Lehmann's bounds on two ¹Σg⁺ levels of O₂¹⁴⁺ at R = 1 bohr

Two electrons move in the continuum around fixed nuclei: O(1) and O(2) are a distance R apart, where R = 1. In atomic units Ĥ = h₁ + h₂ + 1/r₁₂, with h = −∇²/2 − 8/r_O(1) − 8/r_O(2). Energies omit the nuclear repulsion, 64/1 = 64. The point group is D∞h, of whose rotations about the z axis only multiples of 45° are used to sort the states. In the sector ¹Σg⁺ (totally symmetric), the levels are E₀ ≤ E₁ ≤ …, with each multiplet counted once. Enclose the lowest few together.

Energy bounds are rounded outwards (lower ones and ρ down, upper ones up), and certified gaps are rounded up. The height above E₀ and its percentage come from the printed bounds.

The states of h below −8.5 are counted by the eigenvalues above 1 of its Birman–Schwinger kernel. Expanding that in 1300 Sturmians, with a bound on the rest, shows that eigenvalue number 18 is at most 0.957, so there are only 17: 4×σg + 3×σu + 3×πu + πg + δg. Gaussian orbitals |i⟩ approximate those, and πg + 2×σg + 2×σu + πu more allow for correlation. Bounds on their residuals prove h ≥ Σ eᵢ|i⟩⟨i| − 8.5(1 − P), where P projects on all 25. These are the main ones used below, with their radius about the centre of charge and their e:

orbital | √⟨r²⟩ | e
1σg | 0.534 | −40.166
1σu | 0.540 | −39.912
2σg | 0.501 | −19.105
3σg | 0.97 | −14.194
2σu | 1.0 | −13.600
3σu | 0.81 | −10.736
4σg | 1.2 | −9.708

Without repulsion a configuration has its bare energy, the sum of its e. A state with an electron outside P is only known to lie above −40.166 − 8.5 = −48.666, a ceiling on every bound from these orbitals. Bazley's projection restores part of the repulsion: by Cauchy–Schwarz, 1/r₁₂ is at least the operator that is (Q r₁₂ Q)⁻¹ on a set Q of configurations and 0 elsewhere, so that replacement lowers every level.

Alone in Q, a configuration is lifted by 1/⟨r₁₂⟩, which is less than its true ⟨1/r₁₂⟩, while the others stay at their bare energies. The lowest few are:

sector | configuration | bare | ⟨r₁₂⟩ | bare + 1/⟨r₁₂⟩ | ⟨1/r₁₂⟩
¹Σg⁺ | (1σg)² | −40.166 − 40.166 = −80.332 | 0.6420 | −78.77 | 2.97
¹Σg⁺ | (1σu)² | −39.912 − 39.912 = −79.824 | 0.6458 | −78.28 | 3.03
¹Σg⁺ | 1σg 2σg | −40.166 − 19.105 = −59.271 | 0.6675 | −57.77 | 2.03
¹Σg⁺ | 1σg 3σg | −40.166 − 14.194 = −54.360 | 1.005 | −53.36 | 1.43
¹Σg⁺ | 1σu 2σu | −39.912 − 13.600 = −53.512 | 1.036 | −52.55 | 1.45
¹Σg⁺ | 1σu 3σu | −39.912 − 10.736 = −50.648 | 0.8721 | −49.50 | 1.69
¹Σg⁺ | 1σg 4σg | −40.166 − 9.708 = −49.874 | 1.195 | −49.04 | 1.09

That projection supplies a ρ ≤ Eₙ. Take the lowest n Ritz functions ψ of K correlated Gaussians, with upper bounds λ and residuals r = (Ĥ − λ)ψ. If their matrix of (Ĥ − x)(Ĥ − ρ) has k negative eigenvalues, then at least k levels lie between x and ρ, so Eₙ₋ₖ > x. That is Lehmann's bound. Even with half its kinetic energy, h is certified to stay above −84. So with T the electrons' kinetic energy and any s > 0, Ĥ + c ≥ (T + s)/2 for c = 168 + s/2. Dividing the product by Ĥ + c gives a weighted bound, in which (ρ + c)μ takes the place of ‖r‖² when x is near λ, for a certified μ ≥ 2⟨r|(T + s)⁻¹|r⟩. For comparison, "one by one" estimates the gap from applying that to single functions from the top down, each taking as its ρ the better of the result for the level above and Bazley's bound on it.

¹Σg⁺ has 6·7/2 (σg⊗σg) + 5·6/2 (σu⊗σu) + 4·5/2 (πu⊗πu) + 2·3/2 (πg⊗πg) + 1·2/2 (δg⊗δg) = 50 configurations. With Q made from the lowest orbitals:

orbitals | size of Q | E₀ ≥ | E₁ ≥ | E₂ ≥
1 | 1 | −79.824 | −78.775 | −59.271
2 | 2 | −79.115 | −76.411 | −59.271
3 | 4 | −79.108 | −76.342 | −57.712
5 | 5 | −79.107 | −76.339 | −57.703
8 | 9 | −79.100 | −76.312 | −57.694
12 | 15 | −79.097 | −76.242 | −57.607
17 | 24 | −79.097 | −76.221 | −57.580
21 | 35 | −79.087 | −76.090 | −57.558
25 | 50 | −79.083 | −75.764 | −57.430

Take n = 2, ρ = −57.43, s = 50 and c = 193. In brackets is each Ritz value's gap to its weighted lower bound, with both rounded outwards:

K | λ₀ | λ₁ | seconds
8 | −78.967 (3.226) | −74.702 (5.822) | 0.4
16 | −79.057 (0.288) | −75.189 (0.703) | 0.9
32 | −79.0735 (0.0359) | −75.224 (0.045) | 2.0
64 | −79.0759 (0.0023) | −75.2267 (0.0035) | 5.2
128 | −79.07605 (0.00012) | −75.22690 (0.00020) | 14
256 | −79.076062 (0.000023) | −75.226912 (0.000042) | 51

At K = 256, the certified gaps compare with the estimates from the matrix's diagonal alone:

level | ‖r‖²/(ρ − λ) | unweighted gap | μ(ρ + c)/(ρ − λ) | weighted gap | one by one
E₀ | 19.0/21.646062 ≈ 0.88 | 0.88 | 3.60×10⁻⁶·135.57/21.646062 ≈ 2.3×10⁻⁵ | 0.000023 | 0.00011
E₁ | 18.5/17.796912 ≈ 1.0 | 1.1 | 5.38×10⁻⁶·135.57/17.796912 ≈ 4.1×10⁻⁵ | 0.000042 | 4.1×10⁻⁵

level | leading configurations (uncertified) | best enclosure | height above E₀
E₀ | (1σg)² 57%, (1σu)² 42% | [−79.076085, −79.076062] | —
E₁ | (1σu)² 56%, (1σg)² 42% | [−75.226954, −75.226912] | [3.849108, 3.849173] (±0.00084%)